The spin of four strongly repelling electrons on a seven-site cluster with 13 bonds

The seven sites have one orbital each, and the 13 bonds are 1–2–…–7, 1–3, 1–4, 2–4, 2–5, 2–6, 4–6 and 5–7. The Hamiltonian is H = −t Σ hᵢⱼ + U Σ nᵢ↑nᵢ↓, where hᵢⱼ = Σσ (c†ᵢσ cⱼσ + h.c.) hops along a bond. Here t = 1, so energies are in units of t.

This finite Hubbard model holds four electrons, and E(S) is its lowest energy with total spin S. Which spin does the ground state have at large U, and from which U on can that be proved?

Each U that suffices for the proof is rounded up, as are bounds marked ≤. Ratios come from the printed numbers.

The one-electron levels are −3.9694, −1.5970, 0.4465, 1 (three times) and 2.1199. The fully polarized state fills the lowest four, for an energy of −4.1199 at any U. Let T be the hopping, P project on states with no doubly occupied site, and Q = 1 − P. At U = ∞ only PTP is left.

S | multiplets in P | in Q | lowest of T | lowest of PTP
0 | 70 | 126 | −11.1328 | −6.7996
1 | 105 | 105 | −9.0893 | −6.1200
2 | 35 | 0 | −4.1199 | −4.1199

The singlet wins at U = ∞, and since that state feels no repulsion, its energy E* ≈ −6.7996 is an upper bound at every U. For another spin, let γ be the height of PTP above E*, and κ the depth of T below E*, so that Q(H − E*)Q ≥ U − κ. With B = QTP, the Schur complement shows that this spin lies above E* once U > κ + ‖B(PTP − E*)⁻¹B†‖, and more crudely once U > κ + ‖B‖²/γ. For S = 1 the crude value is about 2.2897 + 18.33/0.6796. Keeping all of QHQ gives the exact U at which the spin passes E*. Each value is rounded up and verified (0.04 s in all), and covers every larger U. S = 2 has no states in Q, and stays above E*.

S | κ | γ | ‖B‖² | U that suffices: crude | with the resolvent | with all of QHQ
1 | 2.2897 | 0.6796 | 18.33 | 29.3 | 28.3 | 21.7

So the ground state is a singlet for every U ≥ 21.7. The crude test asks for 1.35 times that, and the resolvent for 1.30 times. The singlet's own energy is lower at finite U, and an upper bound found at one U holds for all smaller U. Using it in place of E* extends the proof a step at a time.

from U | E(0) ≤ | first other spin to reach it | proved down to U
21.7 | −7.7201 | 1 | 6.1
6.1 | −9.0325 | 1 | 0.16
0.16 | −11.0419 | none | 0

Together these prove S = 0 for all U ≥ 0. Uncertified values of E(S) − E*, for the spins that depend on U, are:

U | S = 0 | S = 1
1 | −3.808 | −1.957
2 | −3.375 | −1.678
5 | −2.465 | −1.076
10 | −1.660 | −0.524
20 | −0.985 | −0.045
50 | −0.438 | 0.354
100 | −0.227 | 0.510

Other electron numbers N < 7 go the same way.

N | E* | other S | κ | γ | ‖B‖² | U with the resolvent | with all of QHQ
2 | −6.4552 (S = 0) | 1 | −0.8888 | 0.8888 | 0.00 | 0 | 0
3 | −7.0827 (S = 1/2) | 3/2 | −1.9628 | 1.9628 | 0.00 | 0 | 0
5 | −5.1895 (S = 1/2) | 3/2 | 2.8998 | 0.5237 | 18.13 | 35.6 | 29.4
5 | the same | 5/2 | −2.0696 | 2.0696 | 0.00 | 0 | 0
6 | −2.7724 (S = 1) | 0 | 7.4674 | 0.0973 | 25.97 | 250 | 241
6 | the same | 2 | 4.3169 | 0.1812 | 17.34 | 95.1 | 89.7
6 | the same | 3 | −0.6525 | 0.6525 | 0.00 | 0 | 0